Stability against breakup of t d K⁻ π⁻ μ⁻

Five point charges move in continuous three-dimensional space, with H = Σ pᵢ²/2mᵢ + Σᵢ<ⱼ qᵢqⱼ/rᵢⱼ and ħ = 1. Particles 1 to 5 are t, d, K⁻, π⁻, μ⁻, with charges +1, +1, −1, −1, −1 and masses 26.58, 17.75, 4.672, 1.321, 1 in muon masses, so that energies are in muonic hartree. Only Coulomb forces act, and nothing decays. E is the bottom of the spectrum, at zero total momentum. Labels such as 13 name groups of particles. Is there a bound state, and by how much?

All bounds are rounded outwards (lower ones down, upper ones up). Percentages come from the printed numbers and, except the first trial function's, are rounded down.

By the HVZ theorem the continuum starts at the lowest breakup into two fragments. A trial energy proves binding only against lower bounds on those. A fragment with no attraction counts as 0, and a pair with attraction −g/r and ν = 1/mᵢ + 1/mⱼ has −g²/(2ν). Triples are bounded below by a verified local energy (Barta) or by their pairs, and quadruples by a splitting into triples or by H₂'s clamped-nuclei curve. Upper bounds come from Gaussians or from their own breakups. Rounded outwards:
13 (t K⁻): g = 1, ν = 1/26.58 + 1/4.672, energy [−1.98679, −1.98678]
14 (t π⁻): g = 1, ν = 1/26.58 + 1/1.321, energy [−0.62923, −0.62922]
15 (t μ⁻): g = 1, ν = 1/26.58 + 1, energy [−0.48188, −0.48187]
23 (d K⁻): g = 1, ν = 1/17.75 + 1/4.672, energy [−1.84926, −1.84925]
24 (d π⁻): g = 1, ν = 1/17.75 + 1/1.321, energy [−0.61475, −0.61474]
25 (d μ⁻): g = 1, ν = 1/17.75 + 1, energy [−0.47334, −0.47333]
123 (t d K⁻): [−2.08680, −2.07829], at least 4.6% below its pair 13
124 (t d π⁻): [−0.69787, −0.69627], at least 10% below its pair 14
125 (t d μ⁻): [−0.53992, −0.53857], at least 11% below its pair 15
134 (t K⁻ π⁻): [−1.98970, −1.98678], not shown to be below its pair 13
135 (t K⁻ μ⁻): [−1.98998, −1.98678], not shown to be below its pair 13
145 (t π⁻ μ⁻): [−0.63243, −0.62922], not shown to be below its pair 14
234 (d K⁻ π⁻): [−1.85200, −1.84925], not shown to be below its pair 23
235 (d K⁻ μ⁻): [−1.85212, −1.84925], not shown to be below its pair 23
245 (d π⁻ μ⁻): [−0.61582, −0.61474], not shown to be below its pair 24
1234 (t d K⁻ π⁻): [−3.11943, −2.71447]
1235 (t d K⁻ μ⁻): [−2.90009, −2.56503]
1245 (t d π⁻ μ⁻): [−1.41180, −1.20436]
1345 (t K⁻ π⁻ μ⁻): [−1.98995, −1.98678]
2345 (d K⁻ π⁻ μ⁻): [−1.85218, −1.84925]

The breakups are:
fragments | their charges | energy
1234 + 5 | 0, −1 | [−3.11943, −2.71447]
245 + 13 | −1, 0 | [−2.60261, −2.60152]
135 + 24 | −1, 0 | [−2.60473, −2.60152]
1235 + 4 | 0, −1 | [−2.90009, −2.56503]
235 + 14 | −1, 0 | [−2.48135, −2.47847]
145 + 23 | −1, 0 | [−2.48169, −2.47847]
134 + 25 | −1, 0 | [−2.46304, −2.46011]
234 + 15 | −1, 0 | [−2.33388, −2.33112]
123 + 45 | +1, −2 | [−2.08680, −2.07829]
1345 + 2 | −2, +1 | [−1.98995, −1.98678]
2345 + 1 | −2, +1 | [−1.85218, −1.84925]
1245 + 3 | 0, −1 | [−1.41180, −1.20436]
124 + 35 | +1, −2 | [−0.69787, −0.69627]
125 + 34 | +1, −2 | [−0.53992, −0.53857]
345 + 12 | −3, +2 | 0
The threshold is in [−3.11943, −2.71447].

A first trial function is exp(−Σ aᵢⱼrᵢⱼ²), with a₁₃ = 4.5, a₁₄ = 0.0038, a₁₅ = 0.0018, a₂₃ = 0.026, a₂₄ = 0.42, a₂₅ = 0.0017 and the rest zero. Its kinetic energy is (3/2)Σaν ≈ (3/2)(4.5 × 0.2517 + 0.0038 × 0.7946 + 0.0018 × 1.038 + 0.026 × 0.2704 + 0.42 × 0.8133 + 0.0017 × 1.056) ≈ 2.232. Each ⟨1/r⟩ is √(8/(πΩ)), where Ω is the pair's resistance in a network of conductances aᵢⱼ: Ω₁₂ = 32.80, Ω₁₃ = 0.2220, Ω₁₄ = 34.57, Ω₁₅ = 293.5, Ω₂₃ = 32.64, Ω₂₄ = 2.362, Ω₂₅ = 294.4, Ω₃₄ = 34.42, Ω₃₅ = 293.5, Ω₄₅ = 296.4. The potential energy is 0.2786 − 3.387 − 0.2714 − 0.09315 − 0.2793 − 1.038 − 0.09300 + 0.2720 + 0.09315 + 0.09269 ≈ −4.425. The total, about −2.193, is 30% short of −3.11943.

Sums of such Gaussians, with every aᵢⱼ locally optimized as a random search adds terms, under a growing cap on their widths, give in ball arithmetic the upper bounds U. Margins are relative, and rounded down.
Gaussians | U | margin below −3.11943 | below −2.71447 (no proof) | seconds
1 | −2.094 | −32.9% | −22.9% | 0.2
4 | −2.433 | −22.1% | −10.4% | 0.9
12 | −2.473 | −20.8% | −8.90% | 2.7
35 | −2.70716 | −13.3% | −0.270% | 5.5
100 | −2.71452 | −13.0% | 0.00184% | 12
300 | −2.71522 | −13.0% | 0.0276% | 47
With one Gaussian, this search didn't improve on the function above.

The best U is 7.5×10⁻⁴ below the fragments' own upper bound, but two upper bounds prove nothing. Binding stays unproved until 1234 + 5 and 1235 + 4 can be shown to lie above −2.71522. A separate splitting of H into triples gives E ≥ −3.8555, so the binding energy is at most 1.15.

In the last trial state (⟨1/r⟩ is rounded so as to raise the energy, and ⟨r⟩ is uncertified):
pairs | qᵢqⱼ | ⟨1/r⟩ | ⟨r⟩ | ⟨r⟩ of the pair alone
12 | +1 | 1.4479 | 0.840 | –
13 | −1 | 3.1650 | 0.513 | 0.377
14 | −1 | 1.0947 | 1.32 | 1.19
15 | −1 | 0.0074567 | 171 | 1.56
23 | −1 | 2.4181 | 0.687 | 0.406
24 | −1 | 1.1632 | 1.26 | 1.22
25 | −1 | 0.0074567 | 171 | 1.58
34 | +1 | 0.96268 | 1.40 | –
35 | +1 | 0.0074568 | 171 | –
45 | +1 | 0.0074567 | 171 | –